Seven quantum particles joined as a network of 10 bonds: bounds from springs

Seven distinguishable particles of mass 1 move in the two-dimensional continuum at zero total momentum. They are bonded along 12, 15, 23, 26, 27, 34, 45, 46, 56, 67, and H = Σpᵢ²/2mᵢ + Σ_bonds v(r), with ħ = 1. Bound the ground-state energy E for v = −1/r and v = r⁴.

Bounds are rounded outwards (lower ones down, upper ones up), and the constants in their formulas in the safe direction. Percentages come from the printed numbers.

If the kinetic energy is at least Σap², with each p conjugate to its bond, then E is at least the sum of the lowest levels e(a) of ap² + v. The naive split divides each particle's 1/2m equally among its bonds. Any springs kr²/2 on the bonds give a split that wastes nothing: if their ground state has ⟨r²⟩ = D on a bond, then a = kD²/2 and p = Σₗ⟨rₗ·r⟩pₗ/⟨r²⟩ (optimized Hall–Post). In the tables D, a and e are rounded down in turn, and sums count each bond of a row. For k = 1 the normal modes' z = ω² solve (z² − 6z + 7)²(z² − 8z + 13) = 0, and are 1.59, 1.59, 2.27, 4.41, 4.41, 5.73, so Σω = ΣD ≈ 10.62.
bonds | naive a | D | a
12, 23 | 1/4 + 1/8 = 3/8 | 1.11054 | 0.61664
15, 34 | 1/4 + 1/6 = 5/12 | 1.13451 | 0.64355
26 | 1/8 + 1/8 = 1/4 | 0.93947 | 0.44130
27 | 1/8 + 1/4 = 3/8 | 1.07494 | 0.57774
45 | 1/6 + 1/6 = 1/3 | 1.04510 | 0.54611
46, 56 | 1/6 + 1/8 = 7/24 | 0.99806 | 0.49806
67 | 1/8 + 1/4 = 3/8 | 1.07494 | 0.57774

For v = −1/r, scaling gives e(a) = −1/a. The best springs obey k ∝ 1/D^(3/2), solved by iteration (0.06 s) and rounded.
bond | naive e | e at k = 1 | tuned k | D | a | e
12 (×2) | −2.667 | −1.622 | 0.65 | 1.3504 | 0.5926 | −1.688
15 (×2) | −2.400 | −1.554 | 0.62 | 1.3913 | 0.6000 | −1.667
26 | −4.000 | −2.267 | 1 | 1.0124 | 0.5124 | −1.952
27 | −2.667 | −1.731 | 0.75 | 1.2254 | 0.5631 | −1.776
45 | −3.000 | −1.832 | 0.81 | 1.1632 | 0.5479 | −1.826
46 (×2) | −3.429 | −2.008 | 0.91 | 1.0788 | 0.5295 | −1.889
67 | −2.667 | −1.731 | 0.77 | 1.2075 | 0.5613 | −1.782
Summing over bonds gives E ≥ −29.326 (naive), −17.929 (k = 1) and −17.824 (tuned k). Parabolas α + 0.928 kr²/2 that touch v lie above it, so envelope theory gives Σα + Σω ≤ −13.362 + 9.248 × √0.928, and E ≤ −4.453. A Gaussian with variances sD has ⟨H⟩ ≤ 2.3120/s − 11.375/√s, so E ≤ −13.991 at s = 0.165. Write it as exp(−ρ²/4s). Any function of this hyperradius ρ sees at most −0.77067∇² − 36.879/ρ in 12 dimensions, the operator that reproduces those terms, so E ≤ −14.584.
Thus −17.824 ≤ E ≤ −14.584. Relative to the best upper bound, the three splits fall short by 101%, 23% and 22%, and the envelope misses by 69%. Tuning the springs closes 3% of the gap left at k = 1.

For v = r⁴, scaling gives e(a) ≥ 2.34482 a^(2/3). The best springs obey k ∝ D, solved by iteration (0.06 s) and rounded.
bond | naive e | e at k = 1 | tuned k | D | a | e
12 (×2) | 1.219 | 1.69875 | 0.98 | 1.12630 | 0.62159 | 1.70783
15 (×2) | 1.308 | 1.74782 | 1 | 1.14465 | 0.65511 | 1.76869
26 | 0.930 | 1.35914 | 0.86 | 0.98324 | 0.41570 | 1.30605
27 | 1.219 | 1.62653 | 0.96 | 1.10208 | 0.58299 | 1.63637
45 | 1.127 | 1.56661 | 0.94 | 1.07754 | 0.54571 | 1.56585
46 (×2) | 1.031 | 1.47332 | 0.91 | 1.03854 | 0.49074 | 1.45884
67 | 1.219 | 1.62653 | 0.96 | 1.10475 | 0.58582 | 1.64166
Summing over bonds gives E ≥ 11.611 (naive), 16.01859 (k = 1) and 16.02065 (tuned k). Parabolas α + 2.76 kr²/2 that touch v lie below it, so envelope theory gives Σα + Σω ≥ −4.306 + 10.364 × √2.76, and E ≥ 12.911. A Gaussian with variances sD has ⟨H⟩ ≤ 2.5911/s + 95.022 s², so E ≤ 16.270 at s = 0.239. Functions of its hyperradius see at most −0.86370∇² + 0.56561 ρ⁴ in 12 dimensions, so E ≤ 16.194.
Thus 16.02065 ≤ E ≤ 16.194. Relative to the best upper bound, the three splits fall short by 28%, 1.1% and 1.1%, and the envelope misses by 20%. Tuning the springs closes 1% of the gap left at k = 1.